Free energy of the hard-core lattice gas on a two-dimensional net with coordination 3 and 4

The infinite net has sites A, B, C and D in each cell (x,y). The bonds are A–B, A–C, A–D(0,−1), A–D(1,−1), B–C, B–D, C–D and their translates, where a bare letter means cell 0. Each site holds n = 0 or 1 particles. The Boltzmann weight has a factor (1 − nᵢnⱼ) for each bond and 3^nᵢ for each site. Z sums these weights on a box of N sites with free boundaries. Bound p = lim (ln Z)/N, which is −βf per site.

Bounds are rounded outwards (lower ones down, upper ones up). Gaps and percentages come from the printed numbers.

Label sublattices by y mod 2, and give the states 0, 1 independent probabilities (1, 0) on A₀, B₁, C and D₀; (1/4, 3/4) on A₁, B₀ and D₁, which breaks no exclusion. By Gibbs–Bogoliubov, p is at least any state's entropy plus its mean log weight, here 0.2109 + (9/32) ln 3, so p ≥ 0.5198.

Order the sites by y, then x, then letter, and write the weight as a product of one factor W per site, which depends on that site and on a few earlier ones, its shield. Summing over the last site turns its W into a number R(shield), and so on backwards, so each site multiplies Z by between min R and max R. Moving a positive factor from some sites in one W to their translates in another leaves p unchanged, and can make R more even. Each site is numbered 0, and its shield 1, 2, … is the first k of its list, but always includes those before the semicolon, with which it interacts.
A: D(1,−1), D(0,−1); D(−1,0), D(2,−1), D(3,−1), D(−2,0), D(4,−1), D(−3,0), D(5,−1)
B: A; D(−1,0), D(2,−1), D(1,−1), D(3,−1), D(−2,0), D(4,−1), D(−3,0), D(5,−1)
C: B, A; D(−1,0), D(2,−1), D(1,−1), D(3,−1), D(−2,0), D(4,−1), D(−3,0)
D: C, B; D(−1,0), D(2,−1), D(1,−1), D(3,−1), D(−2,0), D(4,−1), D(−3,0)
States that break an exclusion within the shield cannot occur, and are left out.

With nothing moved, only the sites that interact with site 0 matter.
A: W = (1 − n₀n₁)(1 − n₀n₂) · 3^n₀, so R(00) = 1 + 3 = 4, R(01) = R(10) = R(11) = 1.
B: W = (1 − n₀n₁) · 3^n₀, so R(0) = 1 + 3 = 4, R(1) = 1.
C: With the exclusion already obeyed on 1–2, W = (1 − n₀n₁)(1 − n₀n₂) · 3^n₀, so R(00) = 1 + 3 = 4, R(01) = R(10) = 1.
D: With the exclusion already obeyed on 1–2, W = (1 − n₀n₁)(1 − n₀n₂) · 3^n₀, so R(00) = 1 + 3 = 4, R(01) = R(10) = 1.
Hence 1 × 1 × 1 × 1 ≤ e^(4p) ≤ 4 × 4 × 4 × 4, and 0.000 ≤ p ≤ 1.387.

At k = 1, move factors from 1 of A to 0 of D; 2 of A to 0 of D; 1 of B to 0 of A; 2 of C to 0 of A; 1 of C to 0 of B; 2 of D to 0 of B and 1 of D to 0 of C.
A: W = (1 − n₀n₁)(1 − n₀n₂) · 3^n₀ · (11/8)^(n₁ + n₂) · (11/17)^n₀ · (6/13)^n₀, so R(00) = 1 + 198/221 = 419/221, R(01) = R(10) = 11/8, R(11) = 121/64.
B: W = (1 − n₀n₁) · 3^n₀ · (17/11)^n₁ · (6/13)^n₀ · (5/13)^n₀, so R(0) = 1 + 90/169 = 259/169, R(1) = 17/11.
C: With the exclusion already obeyed on 1–2, W = (1 − n₀n₁)(1 − n₀n₂) · 3^n₀ · (13/6)^(n₁ + n₂) · (5/13)^n₀, so R(00) = 1 + 15/13 = 28/13, R(01) = R(10) = 13/6.
D: With the exclusion already obeyed on 1–2, W = (1 − n₀n₁)(1 − n₀n₂) · 3^n₀ · (8/11)^(2n₀) · (13/5)^(n₁ + n₂), so R(00) = 1 + 192/121 = 313/121, R(01) = R(10) = 13/5.
Hence 11/8 × 259/169 × 28/13 × 313/121 ≤ e^(4p) ≤ 419/221 × 17/11 × 13/6 × 13/5, and 0.615 ≤ p ≤ 0.701.

Next, arbitrary moved factors are optimized for each side separately, the lower one by a local search. The upper bound is then the Markov entropy decomposition, which replaces the entropy per site by that of a site given its shield. Gaps are relative to Δ ≈ 0.669, the midpoint of the best bounds.
k | shield states | p ≥ | p ≤ | gap/Δ | time
1 | 12 | 0.658 | 0.698 | 6.0% | 0.09 s
2 | 14 | 0.658 | 0.698 | 6.0% | 0.08 s
3 | 28 | 0.6638 | 0.6714 | 1.1% | 0.09 s
4 | 52 | 0.6638 | 0.6703 | 0.97% | 0.1 s
5 | 100 | 0.6679 | 0.6695 | 0.24% | 0.1 s
6 | 200 | 0.6683 | 0.6695 | 0.18% | 0.1 s
7 | 400 | 0.66852 | 0.66877 | 0.037% | 0.4 s
8 | 800 | 0.66859 | 0.66877 | 0.027% | 0.8 s
9 | 1,600 | 0.668625 | 0.668666 | 0.0061% | 5 s

The Bethe approximation, 0.7135, lies 6.7% of Δ above the best upper bound. At k = 7, the upper bound is 1.387 with nothing moved, 0.6980 with one-site factors, 0.66995 with pairs, 0.66885 with triples and 0.66877 with four-site factors, as with all factors.

The local distribution that attains the k = 9 upper bound has, uncertified, ⟨nᵢ⟩ = 0.265, against 0.281 in the product state. With the weight 3^(nᵢ) changed to w^(nᵢ), w = 50/17 gives p ≤ 0.663423 and w = 153/50 gives p ≤ 0.673926. As p is convex in ln w, with slope ⟨nᵢ⟩, chords to p ≥ 0.668625 prove 0.2626 ≤ ⟨nᵢ⟩ ≤ 0.2677, averaged over sites. For the entropy s = p − ⟨nᵢ⟩ ln(3) that means 0.3745 ≤ s ≤ 0.3802, out of ln 2 = 0.693.